A particle in a convex pentagon

The vertices are A(0, 0), B(1, 0), C(8, 2), D(6, 5) and E(1, 5). Bound the lowest eigenvalue λ of the continuum −∇² with hard walls.

Bounds are rounded outwards (lower ones down, upper ones up), and mean energies are rounded up. Gaps and errors come from the printed bounds.

Each side has a linear function d that vanishes on it, and a point's distance from it is d/|∇d|.

side | function | length | value at (3, 3) | length/distance
AB | d₁ = y | 1 | 3 | 1/3
BC | d₂ = 7y + 2 − 2x | √53 | 17 | 53/17
CD | d₃ = 28 − 3x − 2y | √13 | 13 | 1
DE | d₄ = 5 − y | 5 | 2 | 5/2
EA | d₅ = 5x − y | √26 | 12 | 13/6

The area is S = 27.5, the perimeter P = 21.985, and the last column adds up to Q = 9.1176. As 5d₂ + 33d₄ + 2d₅ = 175, the inradius is R ≤ 175/(5√53 + 33 + 2√26) ≤ 2.199. With j = 2.4048255… the first zero of J₀, the classical inequalities for convex regions give:

name | inequality | bound
Hersch | λ ≥ (π/2R)² | 0.5102
Makai | λ ≥ (πP/4S)² | 0.3942
Faber–Krahn | λ ≥ πj²/S | 0.6606
Pólya–Szegő | λ ≤ j²Q/2S | 0.9588
Pólya | λ ≤ (πP/2S)² | 1.577

Next, |∇ψ|² = (1/18)(∂xψ − 3∂yψ)² + (8/9)(∂xψ)² + (1/18)(∂xψ + 3∂yψ)². The longest chords in these directions are (35/23)×(1, −3) (between E and (58/23, 10/23)), (38/5)×(1, 0) (between C and (2/5, 2)) and (5/3)×(1, 3) (between B and (8/3, 5)). On a chord t×v, the squared derivative along v costs at least π²/t², so λ ≥ π²(529/22050 + 50/3249 + 1/50) ≥ 0.5860.

Barta's bound is the infimum of −∇²φ/φ for a positive φ. With φ = d₂ d₃^0.5 d₄^0.7 d₅^0.9 that ratio is

3.25/d₃² + 0.21/d₄² + 2.34/d₅² + 8/(d₂d₃) + 9.8/(d₂d₄) + 30.6/(d₂d₅) − 1.4/(d₃d₄) + 11.7/(d₃d₅) − 1.26/(d₄d₅).

Exact Bernstein coefficients on 19 triangles show it to be at least 0.528. At (3.1, 3.1), where d = (3.1, 17.5, 12.5, 1.9, 12.4), it is 0.5296. This bound is below Faber–Krahn's.

Crouzeix–Raviart elements prove λ₂ ≥ 1.52, so Temple's bound is mean − variance/(1.52 − mean). The trial states are d₁d₂d₃d₄d₅ times a polynomial. The mean energy and variance below belong to the polynomial that is best for Temple, and Rayleigh's upper bound has its own.

degree | terms | mean | variance | Temple | Rayleigh | gap/Rayleigh | time
0 | 1 | 0.8376 | 0.1544 | 0.6113 | 0.8376 | 27% | 6 ms
1 | 3 | 0.8413 | 0.13325 | 0.6449 | 0.8293 | 22% | 7 ms
2 | 6 | 0.8251 | 0.09907 | 0.6825 | 0.8178 | 17% | 9 ms
4 | 15 | 0.84255 | 0.05784 | 0.7571 | 0.8124 | 6.8% | 10 ms
6 | 28 | 0.8384 | 0.0390 | 0.7811 | 0.8116 | 3.8% | 30 ms
8 | 45 | 0.83266 | 0.028842 | 0.7906 | 0.81135 | 2.6% | 40 ms

Lehmann–Goerisch with 631 quintic finite-element functions gives 0.8112232 ≤ λ ≤ 0.8112237. Measured from the latter, Temple's error at degree 8 is about 160 times Rayleigh's. At B, with 164.1°, ψ grows as r^1.10, but these polynomials as r².